Heat-bath dynamics of the Lifson–Roig helix–coil model

Each residue of an infinite chain is coil (c) or helical (h). A configuration's weight has a factor 1/2 for each h that is next to a c. At rate 1 each site is redrawn given all the others. Bound the generator's gap Δ in equilibrium.

All bounds are rounded outwards (lower ones down, upper ones up). The percentage width comes from the printed bounds, as does the percentage after “at least”, which is rounded down.

Minus the generator is H = Σhᵢ, with projectors hᵢ = 1 − (conditional average over site i). In each context, with a dot for that site, the odds of c:h are
2:1 in cc·cc cc·ch cc·hc ch·cc ch·ch hc·cc hc·ch hc·hc
1:1 in cc·hh ch·hc hc·hh hh·cc hh·ch
1:2 in ch·hh hh·hc
1:4 in hh·hh

Path coupling gives Δ ≥ κ if a one-site difference between two copies always heals faster, by κ, than it spreads. It spreads to a neighbour at the difference of that neighbour's two flip rates. The worst contexts, one for each net rate:
context | healing rate | spreading rates at offsets −2,−1,1,2 | net
hhhh·hhhh | 1 | 2/15, 3/10, 3/10, 2/15 | 2/15
chhh·hhhh | 1 | 1/6, 3/10, 3/10, 2/15 | 1/10
cchh·hhhh | 1 | 1/6, 1/3, 3/10, 2/15 | 1/15
cchh·hhhc | 1 | 1/6, 1/3, 3/10, 1/6 | 1/30
cchh·hhcc | 1 | 1/6, 1/3, 1/3, 1/6 | 0
So it fails.

H² is H plus anticommutators, and only nearby ones can be negative. They obey {hᵢ,hⱼ} ≥ −c(hᵢ + hⱼ), with c the largest canonical correlation below 1 between the two sites, given the rest. The leading cases at each distance, one for each nonzero value:
context | joint weights | c²
cc··hc | [[2,1], [1,1]] | 1²/(3·2·3·2) = 1/36
ch··hc | [[2,1], [1,2]] | 3²/(3·3·3·3) = 1/9
ch··hh | [[2,2], [1,4]] | 6²/(4·5·3·6) = 1/10
hh··hh | [[1,1], [1,4]] | 3²/(2·5·2·5) = 9/100
cc·h·cc | [[2,1], [1,1]] | 1²/(3·2·3·2) = 1/36
cc·h·hh | [[2,4], [1,4]] | 4²/(6·5·3·8) = 1/45
hh·h·hh | [[1,2], [2,8]] | 4²/(3·10·3·10) = 4/225
So c ≤ 1/3 and 1/6 at distances 1 and 2: H² ≥ (1 − 2Σc)H just fails.

The transfer matrix on cc, ch, hc, hh is [[2,2,0,0], [0,0,1,1], [2,2,0,0], [0,0,1,2]]/2. From x(4x³ − 8x² + 2x + 1) = 0 its top eigenvalue is 1.585, with left vector (1, 1, 0.5850, 0.8546) and right (1, 0.5850, 1, 0.8546). Unrounded, these give P(ccc) = 0.218, P(cch) = 0.127, P(chc) = 0.109, P(chh) = 0.093, P(hcc) = 0.127, P(hch) = 0.074, P(hhc) = 0.093, P(hhh) = 0.159.

Upper bounds. A test function Σₓe^(ikx)uₓ gives Δ ≤ f/S, its Dirichlet form over its variance, per site. Below, [w] is 1 where the string w occurs and 0 elsewhere. For u = [c] at k = 0, f sums probability × rate × |change|² over one direction of each move that contributes: c(h→c)c 0.109 × 2/3 × 1; c(h→c)hc 0.0343 × 2/3 × 1; c(h→c)hh 0.0586 × 1/2 × 1; ch(h→c)c 0.0343 × 2/3 × 1; ch(h→c)hc 0.0216 × 1/2 × 1; ch(h→c)hh 0.0370 × 1/3 × 1; hh(h→c)c 0.0586 × 1/2 × 1; hh(h→c)hc 0.0370 × 1/3 × 1; hh(h→c)hh 0.0632 × 1/5 × 1. S is the Fourier sum of the covariances at all distances, and both come from unrounded values. The best few distinct bounds from each length of string, with k the best multiple of π/2 or π/3 for each u:
u | mean | covariance at distance 0, 1, … | k | S | f | Δ ≤
[c] | 0.546 | 0.248, 0.0461, 0.0276 | 0 | 0.431 | 0.225 | 0.523
[cc] | 0.345 | 0.226, 0.0986, 0.0184 | 0 | 0.4959 | 0.3944 | 0.796
[hh] | 0.252 | 0.188, 0.0955, 0.0368 | 0 | 0.506 | 0.297 | 0.587
[ccc] | 0.218 | 0.170, 0.0899, 0.0393 | 0 | 0.458 | 0.471 | 1.03
[hhh] | 0.159 | 0.134, 0.0750, 0.0380 | 0 | 0.410 | 0.282 | 0.688
[hhhh] | 0.100 | 0.0902, 0.0532, 0.0298, 0.0151 | 0 | 0.307 | 0.249 | 0.812
Optimizing u on 3, 4, 5, 7, 9 sites (4, 8, 16, 64, 256 parameters, 0.6 s) gives Δ ≤ 0.4983, 0.4974, 0.4972, 0.4971, 0.4971 at k = 0.

Lower bounds. Let εₘ be the least nonzero level of m consecutive terms with the worst fixed boundary. Terms more than 2 apart commute, so their products are ≥ 0, and ‖h‖ ≤ 1. Squaring the block and adding its translates, as Knabe did, then gives Δ ≥ (mεₘ − 2²)/(m − 2). A semidefinite program also finds a γ for which H² − γH splits into positive m-term pieces and positive distant products, so Δ ≥ γ.
m | largest matrix | εₘ ≥ | that boundary | Knabe | unknowns in the program | γ | seconds
3 | 8 | 0.6028 | hh…hh | none | 96 | 0.470 | 0.09
4 | 16 | 0.5589 | hh…hh | none | 448 | 0.4891 | 0.2
5 | 32 | 0.5372 | hh…hh | none | 1920 | 0.4948 | 3
6 | 64 | 0.5254 | hh…hh | none | – | not run | 0.03
7 | 128 | 0.5185 | hh…hh | none | – | not run | 0.09
8 | 256 | 0.5141 | hh…hh | 0.0188 | – | not run | 0.4

So 0.4948 ≤ Δ ≤ 0.4971, a width of 0.46% of the upper bound. The level ε₈ exceeds Δ by at least 3.4%.